Lowest level of a quantum-well structure with 200 meV barriers

In this cross-section the outer rectangles reach to infinity. The inner columns are 5 and 4 nm wide, and the inner rows, from the top, 5 and 3 nm high.

  1   [2]   3    4
 [5]  [6]  [7]   8
  9  [10] [11]  12
 13   14   15   16

Brackets mark the well material, with V = 0 and effective mass m = 0.2. Elsewhere V = 200 meV and m = 0.22. Bound the lowest level E of −∇·c∇ + V in the plane, where c = (38.1/m) meV·nm², and its binding energy below the continuum of the quantum wells. Where is the coarse lower bound's slack?

Bounds, including those on the binding energy, are rounded outwards (lower ones down, upper ones up). Gaps and binding energies come from the printed bounds.

In meV and nm, c = 190.5 in the well and 173.2 outside. Motion along any one column or row costs at least that line's one-dimensional lowest level ε.

line | well widths | ε ≥
column 1, 5, 9, 13 | 5 nm | 37.2
column 2, 6, 10, 14 | unbounded | 0
column 3, 7, 11, 15 | 8 nm | 18.5
column 4, 8, 12, 16 | no well | 200
row 1, 2, 3, 4 | 5 nm | 37.2
row 5, 6, 7, 8 | unbounded | 0
row 9, 10, 11, 12 | 9 nm | 15.3
row 13, 14, 15, 16 | no well | 200

The outermost lines put the continuum's edge between 37.2615 and 37.2616. With ε as the potential along the other axis, and the smaller c throughout, the adiabatic bound is E ≥ 15.7 by columns and 16.1 by rows. Hard walls around a 9×8 nm rectangle give E ≤ 190.5×145π²/5184 ≤ 52.6, too high to show binding.

Hersch's method gives each shared border its own number p, and adds p∫ψ² over that border to the energy on one side and −p∫ψ² on the other, which changes nothing in total. Each rectangle then separates into intervals with these Robin coefficients at their ends (c∂ψ/∂n + pψ = 0), and E is at least the lowest rectangle's level. The table gives each interval's two coefficients and its ground state, with rounded constants and coordinates measured within the rectangle, and adds up the exact levels, each rounded down.

rectangle | x ends: ground state | y ends: ground state | level ≥
1 | (open, −126): exp(0.728x) | (−120, open): exp(−0.693y) | 200 − 91.7 − 83.2 = 25.1
2 | (126, 136): sin(0.412(5−x) + 0.52) | (−40, open): exp(−0.210y) | 32.3 − 8.4 = 23.9
3 | (−136, 76): cosh(0.786(4−x) + 0.63) | (−108, open): exp(−0.624y) | 200 − 107.1 − 67.4 = 25.5
4 | (−76, open): exp(−0.439x) | (−156, open): exp(−0.901y) | 200 − 33.4 − 140.6 = 26.0
5 | (open, −40): exp(0.210x) | (144, 120): sin(0.412y + 0.50) | −8.4 + 32.4 = 24.0
6 | (40, 26): cos(0.244x − 0.71) | (34, 40): cos(0.258y − 0.61) | 11.3 + 12.6 = 23.9
7 | (−26, 182): sin(0.187(4−x) + 0.19) | (26, 108): sin(0.301(5−y) + 0.49) | 6.6 + 17.3 = 23.9
8 | (−182, open): exp(−1.05x) | (24, 156): sin(0.325(5−y) + 0.35) | 200 − 191.3 + 18.3 = 27.0
9 | (open, −98): exp(0.566x) | (108, −144): cosh(0.833y + 0.97) | 200 − 55.5 − 120.3 = 24.2
10 | (98, 18): sin(0.280x + 0.50) | (182, −34): sin(0.222y + 0.23) | 14.9 + 9.3 = 24.2
11 | (−18, 178): sin(0.236(4−x) + 0.25) | (178, −26): sin(0.275y + 0.29) | 10.5 + 14.3 = 24.8
12 | (−178, open): exp(−1.03x) | (122, −24): sin(0.240y + 0.33) | 200 − 183.0 + 9.9 = 26.9
13 | (open, −136): exp(0.785x) | (open, −108): exp(0.624y) | 200 − 106.9 − 67.4 = 25.7
14 | (136, 18): sin(0.306x + 0.37) | (open, −182): exp(1.05y) | 200 + 16.1 − 191.3 = 24.8
15 | (−18, 124): sin(0.206(4−x) + 0.28) | (open, −178): exp(1.03y) | 200 + 7.3 − 183.0 = 24.3
16 | (−124, open): exp(−0.716x) | (open, −122): exp(0.704y) | 200 − 88.8 − 86.0 = 25.2

Hence E ≥ 23.9, set by rectangles 2, 6 and 7. Subdividing tightens this. Each row below uses the optimal p on its grid for the lower bound, and Rayleigh–Ritz with piecewise biquadratic functions for the upper one. Those end in exponential tails.

parts per inner side | per open side | numbers p | lower | upper | gap/binding | time
1 | 1 | 24 | 24.09 | 26.66 | 21% | 7 ms
2 | 2 | 112 | 24.67 | 25.12 | 3.7% | 20 ms
4 | 4 | 480 | 24.90 | 25.03 | 1.1% | 50 ms
8 | 8 | 1984 | 24.985 | 25.019 | 0.28% | 0.2 s
16 | 17 | 8580 | 25.0091 | 25.0173 | 0.067% | 1.6 s

It binds by 12.2442 to 12.2525 meV (the table divides by the first), where the adiabatic bound allows 21.2 and the certificate 13.4.

With undivided rectangles, the best p makes all 16 levels equal, and their Lagrange multipliers act as probabilities. On the best trial state the 16 inequalities have a total slack of 25.0173 − 24.09 ≈ 0.93. The shares, uncertified, are:

rectangle | multiplier | trial probability | slack
6 | 42.2% | 44.7% | 18.8%
7 | 13.7% | 14.3% | 7.1%
2 | 14.2% | 12.0% | 12.1%
5 | 13.1% | 11.4% | 10.9%
10 | 9.6% | 10.1% | 4.9%
11 | 4.6% | 4.7% | <0.1%
1 | 0.8% | 0.8% | 20.9%
3 | 0.6% | 0.7% | 15.2%
9 | 0.5% | 0.6% | 9.5%
the other seven together | 0.7% | 0.7% | 0.6%